Weighted cluster bounds for the t–J model on the rectangular lattice at n = 4/5

Spin-½ electrons move on an infinite two-dimensional lattice, and the operators c are projected so that no site is doubly occupied. The bond vectors, in the lattice basis, are of two types:
  α (chains): (1,0), with t = 1, J = 1
  β (between chains): (0,1), with t = 0.8, J = 0.64
Each site has four bonds.

  H = Σ_bonds [−t T_ij + J(S_i·S_j − (1/4) n_i n_j)],

with T_ij = Σ_σ (c†_iσ c_jσ + h.c.), n_i = n_i↑ + n_i↓ and S_i the spin at i. There are n = 4/5 electrons per site, and e is the ground-state energy per site. How well do clusters of 2 to 10 sites bound e from below?

Bounds are rounded outwards (lower ones down, upper ones up), and a tiny safety margin can shift even round values. Unless stated otherwise, gaps and percentages come from the printed numbers.

Single bonds. Sharing each site's terms equally among its bonds writes H − μ Σ n_i, with μ = 0.6, as a sum of two-site operators h.
  α, 1 per cell: h = −T_12 + S_1·S_2 − 0.25 n_1 n_2 − 0.15(n_1 + n_2). With N = 0 to 2 electrons the lowest levels are 0, −1.15 and −1.3.
  β, 1 per cell: h = −0.8 T_12 + 0.64 S_1·S_2 − 0.16 n_1 n_2 − 0.15(n_1 + n_2). The levels are 0, −0.95 and −0.94.
A cell has ⟨Σ n_i⟩ = 0.8, so e ≥ −1.3 − 0.95 + 0.6 × 0.8 = −1.7700.

Upper bounds come from trial states. Uncorrelated sites, filled at random, have energy −0.2624. A Fermi sea with one fixed spin direction on each site in a quadrupled cell (a net spin of 0.15 per site, densities that differ by up to 0.49 on equivalent sites) gives e ≤ −0.7248. Separate strips holding 7/8 of the bonds, in matrix-product states of bond dimension 120, give e ≤ −0.9789. A gap is the distance from a lower bound to −0.9789, relative to the energy −0.2624 + 0.9789 = 0.7165 gained over the uncorrelated sites.

Anderson's clusters. Averaging a ground state over the lattice's symmetries keeps its energy and gives equivalent terms equal means. So if a cluster operator h has the same total coefficient, for each type of term, as one cell of H − μ Σ n_i, then e − 0.8μ = ⟨h⟩, which is at least the lowest level λ of h over all sectors of particle number and Sᶻ. Each bound has its own best μ, and a cluster's means refer to a mixture of the lowest states of h with the right density. The table gives the lower bound on e when each total is shared equally, and when the shares are optimized. Sites are named by position, so 10 is the site at (1,0).
row | sites | shape | bonds | largest sector | equal weights | optimized | gap | seconds
(a) | 00 01 10 | path | 1α 1β | 6 | −1.5544 | −1.5515 | 80% | <0.1
(b) | 00 01 10 11 | 4-ring | 2α 2β | 12 | −1.3531 | −1.3531 | 52% | <0.1
(c) | 01 10 11 21 | star | 2α 1β | 12 | −1.3897 | −1.3428 | 51% | <0.1
(d) | 00 01 10 11 20 | 4-ring, one dangling site | 3α 2β | 30 | −1.2761 | −1.2294 | 35% | 0.1
(e) | 01 10 11 12 21 | star | 2α 2β | 30 | −1.2723 | −1.2260 | 34% | <0.1
(f) | 00 01 10 11 20 21 | two 4-rings | 4α 3β | 90 | −1.2349 | −1.2040 | 31% | 0.1
(g) | 01 02 10 11 12 21 | 4-ring, two dangling sites | 3α 3β | 90 | −1.2623 | −1.1912 | 30% | 0.3
(h) | 00 01 10 11 20 21 30 | two 4-rings, one dangling site | 5α 3β | 210 | −1.2374 | −1.1928 | 30% | 0.8
(i) | 00 01 02 10 11 12 21 | two 4-rings, one dangling site | 4α 4β | 210 | −1.2564 | −1.1721 | 27% | 0.5
(j) | 00 01 10 11 20 21 30 31 | three 4-rings | 6α 4β | 560 | −1.2232 | −1.1857 | 29% | 0.6
(k) | 01 10 11 12 20 21 22 31 | two 4-rings, two dangling sites | 5α 4β | 560 | −1.2320 | −1.1510 | 24% | 0.7
(l) | 00 01 02 10 11 12 20 21 22 | four 4-rings | 6α 6β | 1680 | −1.1952 | −1.1495 | 24% | 1
(m) | 01 02 10 11 12 20 21 22 31 | three 4-rings, one dangling site | 6α 5β | 1680 | −1.2020 | −1.1387 | 22% | 6
(n) | 00 01 10 11 20 21 30 31 40 41 | four 4-rings | 8α 5β | 4200 | −1.2029 | −1.1666 | 26% | 4
(o) | 01 02 10 11 12 13 20 21 22 31 | three 4-rings, two dangling sites | 6α 6β | 4200 | −1.2160 | −1.1380 | 22% | 43
With equal weights (h), (i), (n) and (o) each lose to some smaller cluster. Optimized, (g) with 6 sites beats every equal-weight row. At equal size, optimized (c) beats (b), (e) beats (d), (g) beats (f), (k) beats (j), (m) beats (l) and (o) beats (n) despite having fewer bonds.

Number the sites as listed, from 1. Row (a) has bonds α 13, β 12. Its optimized weights, at μ = 1.46, round to
  h = −T_13 − 0.8 T_12 + S_1·S_3 + 0.64 S_1·S_2 − 0.25 n_1 n_3 − 0.16 n_1 n_2 − 0.54 n_1 − 0.54 n_2 − 0.38 n_3.
With 0, 1, 2, … electrons the lowest levels are about 0.00, −1.78, −2.720, −2.719. The proved minimum gives e ≥ −2.7201 + 1.46 × 0.8 = −1.5521. A separate certificate, not shown, has less rounded coefficients, and its own minimum over all particle numbers gives −1.5515.

Row (f) has bonds α 13 24 35 46, β 12 34 56. Its optimized weights, at μ = 0.5, round to
  h = −(T_13 + T_24 + T_35 + T_46)/4 − 0.36(T_12 + T_56)/2 − 0.44 T_34 + (S_1·S_3 + S_2·S_4 + S_3·S_5 + S_4·S_6)/4 + 0.17(S_1·S_2 + S_5·S_6)/2 + 0.47 S_3·S_4 − 0.25(n_1 n_3 + n_2 n_4 + n_3 n_5 + n_4 n_6)/4 + 0.01(n_1 n_2 + n_5 n_6)/2 − 0.17 n_3 n_4 − 0.45(n_1 + n_2 + n_5 + n_6)/4 − 0.05(n_3 + n_4)/2.
The levels are about 0.00, −0.74, −1.30, −1.53, −1.604, −1.604, −1.604. The proved minimum gives e ≥ −1.6042 + 0.5 × 0.8 = −1.2042. A separate certificate with less rounded coefficients gives −1.2040.

Row (g) has bonds α 14 25 46, β 12 34 45. Its optimized weights, at μ = 0.75, round to
  h = −0.45 T_14 − 0.2 T_25 − 0.35 T_46 − 0.14 T_12 − 0.25 T_34 − 0.41 T_45 + 0.5 S_1·S_4 + 0.04 S_2·S_5 + 0.46 S_4·S_6 + 0.05 S_1·S_2 + 0.26 S_3·S_4 + 0.33 S_4·S_5 − 0.08 n_1 n_4 − 0.05 n_2 n_5 − 0.12 n_4 n_6 − 0.09 n_1 n_2 + 0.01 n_3 n_4 − 0.08 n_4 n_5 − 0.13 n_1 − 0.09 n_2 − 0.08 n_3 − 0.25 n_4 − 0.19 n_5 − 0.01 n_6.
The levels are about 0.00, −0.96, −1.52, −1.71, −1.792, −1.794, −1.791. The proved minimum gives e ≥ −1.7941 + 0.75 × 0.8 = −1.1941. A separate certificate with less rounded coefficients gives −1.1912.

Row (l) has bonds α 14 25 36 47 58 69, β 12 23 45 56 78 89. In its certificate, at μ = 0.39, h is the sum over rows of the coefficient times the average of the operators.
operators | equal share | mean at equal shares (uncertified) | optimized coefficient, rounded
T_ij on α bonds, total −1:
  T_14, T_36, T_47, T_69 | 2/3 | 0.34 | −0.41
  T_25, T_58 | 1/3 | 0.26 | −0.59
T_ij on β bonds, total −0.8:
  T_12, T_23, T_78, T_89 | 2/3 | 0.30 | −0.3
  T_45, T_56 | 1/3 | 0.19 | −0.5
S_i·S_j on α bonds, total 1:
  S_1·S_4, S_3·S_6, S_4·S_7, S_6·S_9 | 2/3 | −0.30 | 0.26
  S_2·S_5, S_5·S_8 | 1/3 | −0.27 | 0.74
n_i n_j on α bonds, total −0.25:
  n_1 n_4, n_3 n_6, n_4 n_7, n_6 n_9 | 2/3 | 0.62 | −0.07
  n_2 n_5, n_5 n_8 | 1/3 | 0.64 | −0.18
S_i·S_j on β bonds, total 0.64:
  S_1·S_2, S_2·S_3, S_7·S_8, S_8·S_9 | 2/3 | −0.22 | 0.1
  S_4·S_5, S_5·S_6 | 1/3 | −0.14 | 0.54
n_i n_j on β bonds, total −0.16:
  n_1 n_2, n_2 n_3, n_7 n_8, n_8 n_9 | 2/3 | 0.63 | −0.02
  n_4 n_5, n_5 n_6 | 1/3 | 0.65 | −0.14
n_i, total −0.39:
  n_1, n_3, n_7, n_9 | 4/9 | 0.80 | −0.16
  n_2, n_8 | 2/9 | 0.80 | −0.13
  n_4, n_6 | 2/9 | 0.80 | −0.13
  n_5 | 1/9 | 0.79 | 0.03
The levels are about 0.00, −0.60, −1.02, −1.20, −1.33, −1.414, −1.461, −1.463, −1.462, −1.424. The proved minimum gives e ≥ −1.4631 + 0.39 × 0.8 = −1.1511. A separate certificate with less rounded coefficients gives −1.1495. Equal weights let ⟨T_12⟩ exceed ⟨T_45⟩ by 0.11, and the optimum brings both to about 0.24.

Reweighting (l) gains 0.0457, or 21% of its gap at equal weights. By the unrounded bounds of separate runs, reweighting only T_ij gives 30% of that gain, only S_i·S_j gives 28%, only n_i n_j gives 1% and only n_i gives under 1%. Reweighting all but T_ij gives 66%, all but S_i·S_j gives 49%, all but n_i n_j gives 99% and all but n_i gives 98%.

The gap 0.1706 of (l) splits among the terms of H by the difference of their uncertified means:
term | coefficient per site | mean in the bound | in the best trial state | part of the gap
T_ij on α bonds | −1 | 0.319 | 0.303 | 0.016
T_ij on β bonds | −0.8 | 0.241 | 0.134 | 0.086
S_i·S_j on α bonds | 1 | −0.287 | −0.235 | 0.052
n_i n_j on α bonds | −0.25 | 0.623 | 0.616 | 0.002
S_i·S_j on β bonds | 0.64 | −0.147 | −0.120 | 0.017
n_i n_j on β bonds | −0.16 | 0.633 | 0.644 | −0.002

Result: −1.1380 ≤ e ≤ −0.9789, a gap of 22%. The lower bound comes from row (o), by a separate certificate that is not shown. The best mean-field energy found, −0.7248, is too high by 0.2541 to 0.4132.